Bounds on the spin states of two spin-3/2 ions joined by a ligand at 100°

The cluster has eight orbitals and 10 electrons, with model parameters in eV:
- ions A and B: orbitals d₁, d₂ and d₃ at ε = −2; U = 3, J = 0.5
- ligand L: orbitals x and y at ε = −6; U = 4, J = 1.2
Each atom has Σ εᵢnᵢ + U Σ nᵢ↑nᵢ↓, plus Kanamori's (U − 5J/2)nᵢnⱼ − 2J Sᵢ·Sⱼ + J(c†ᵢ↑c†ᵢ↓cⱼ↓cⱼ↑ + h.c.) for each pair of its orbitals. The hopping −t Σσ (c†ᵢσ cⱼσ + h.c.) has t = 0.92 for A(d₁)–L(x); t = −0.92 for B(d₁)–L(x); t = 0.77 for A(d₁)–L(y) and B(d₁)–L(y).

E(S) is this finite model's lowest energy with total spin S, measured from −15 eV, the rounded minimum without hopping. Which spin is lowest, and how much of the Hilbert space does a proof need?

Bounds are rounded outwards (lower ones down, upper ones up, after a tiny safety margin that can shift even round values). Differences and percentages come from the printed numbers, and those marked ≤ are rounded up.

Write n(s) for an atom with n electrons and spin s. The atomic multiplets used below are
- A and B: 2(1) at −2.5; 2(0) at −1.5; 3(3/2) at −1.5; 3(1/2) at 0; 4(1) at 3.5; 4(0) at 4.5
- L: 2(1) at −11.6; 2(0) at −9.2 and −6.8; 3(1/2) at −12; 4(0) at −12

Sort the states of spin S into classes by the multiplet on each atom, merging classes that differ by a symmetry of the bond pattern. If a state's parts have lengths xₖ, then ⟨H⟩ ≥ Σ fₖxₖ² − 2Σ τₖₗxₖxₗ, where fₖ is class k's atomic energy and τₖₗ, for l < k, is the norm of the hopping between two classes. So this comparison matrix's lowest eigenvalue bounds E(S) from below. H also conserves the parity of the electron count in each of {A(d₁), L(x), L(y), B(d₁)}, A(d₂), A(d₃), B(d₂) and B(d₃), so each parity sector can have its own matrix, and E(S) is at least the least of their bounds. Numerically a lowest state lies in (even, odd, odd, odd, odd) for S = 0 and 3. There the matrix has 13 classes for S = 0 and three classes for S = 3.

class | A L B | f | τ to earlier rows, S = 0 | τ to earlier rows, S = 3 | x² at the bound, S = 3 | true weight
1 | 3(3/2) 4(0) 3(3/2) | 0 | – | – | 0.905 | 0.905
2 | 3(1/2) 4(0) 3(1/2) | 3 | – | no such state | – | –
3 | 4(1) 4(0) 2(1) | 4 | – | no such state | – | –
4 | 4(1) 3(1/2) 3(3/2) | 5 | 1.70 to 1, 1.39 to 3 | 1.70 to 1 | 0.093 | 0.093
5 | 4(0) 4(0) 2(0) | 6 | – | no such state | – | –
6 | 4(1) 3(1/2) 3(1/2) | 6.5 | 1.70 to 2, 0.980 to 3 | no such state | – | –
7 | 4(0) 3(1/2) 3(1/2) | 7.5 | 1.70 to 2, 1.70 to 5 | no such state | – | –
8 | 4(1) 2(1) 4(1) | 10.4 | 0.980 to 4, 1.39 to 6 | 1.70 to 4 | 0.002 | 0.002
9 | 4(1) 2(1) 4(0) | 11.4 | 1.20 to 6, 1.20 to 7 | no such state | – | –
10 | 4(1) 2(0) 4(1) | 12.8 | 1.39 to 4, 0.980 to 6 | no such state | – | –
11 | 4(0) 2(0) 4(0) | 14.8 | 1.70 to 7 | no such state | – | –
12 | 4(1) 2(0) 4(1) | 15.2 | 1.39 to 4, 0.980 to 6 | no such state | – | –
13 | 4(0) 2(0) 4(0) | 17.2 | 1.70 to 7 | no such state | – | –

With their entries unrounded, the matrices' lowest eigenvalues are at least −0.60363 and −0.54499. Next, keep all states below a cut in f. Alone they give an upper bound. Keeping their coupling to the rest, whose own block is replaced by floors from its comparison matrix, gives a lower bound. For S = 3 the cuts keep 1, 1, 13, 13 and 28 of 28 states. The last row is a verified diagonalization, and the others took 20 s in all.

method | E(0) | E(1) | E(2) | E(3)
classes by charge alone | ≥ −1.18991 | ≥ −1.18993 | ≥ −0.92330 | ≥ −0.55597
classes by multiplet | ≥ −0.63110 | ≥ −1.02724 | ≥ −0.91522 | ≥ −0.55597
classes by multiplet and parity | ≥ −0.60363 | ≥ −0.76562 | ≥ −0.74828 | ≥ −0.54499
cut at 1 eV | [−0.604, 0.001] | [−0.766, 0.001] | [−0.749, 0.001] | [−0.545, 0.001]
cut at 3 eV | [−0.604, 0.001] | [−0.766, 0.001] | [−0.749, 0.001] | [−0.545, 0.001]
cut at 6 eV | [−0.58434, −0.52258] | [−0.57834, −0.52238] | [−0.56813, −0.52197] | [−0.54426, −0.52135]
cut at 10 eV | [−0.54361, −0.52262] | [−0.54372, −0.52241] | [−0.54394, −0.52199] | [−0.54426, −0.52135]
cut at 16 eV | [−0.54361, −0.54360] | [−0.54372, −0.54371] | [−0.54394, −0.54393] | [−0.54426, −0.54425]
all states | [−0.543607, −0.543606] | [−0.543716, −0.543715] | [−0.543933, −0.543932] | [−0.544260, −0.544259]

For S = 3 the multiplet bound in the sector shown misses the last row's upper end by 0.000731 eV, or 0.13% of |E(3)|, which measures the gain from hopping. Making the true state's couplings between classes all negative changes nothing, so the slack comes from its parts not attaining the norms and floors. The ground state is a septet, and the quintet is 0.326 to 0.328 meV higher. Given its upper bound, the rows down to the cut at 10 eV already exclude the other spins shown. Comparing the bounds by multiplet and parity with each other would wrongly favour S = 1. Successive intervals from S = 0 are in the ratio 1 : 1.99 : 3.00, where a Heisenberg coupling gives 1 : 2 : 3 and pure double exchange gives equal ones.

With every hopping scaled, the bound by multiplet and parity and a numerical eigenvector give these brackets.

factor | E(0) | E(1) | E(2) | E(3) | width/|E(3)|
0.25 | [−0.03611, −0.03584] | [−0.03659, −0.03584] | [−0.03661, −0.03584] | [−0.03585, −0.03584] | ≤0.03%
0.5 | [−0.1459, −0.1417] | [−0.155, −0.141] | [−0.155, −0.141] | [−0.14185, −0.14178] | 0.049%
1.5 | [−1.422, −1.153] | [−2.374, −1.153] | [−1.960, −1.153] | [−1.1573, −1.1545] | 0.24%
2 | [−2.729, −1.915] | [−5.190, −1.916] | [−3.580, −1.916] | [−1.9228, −1.9167] | 0.32%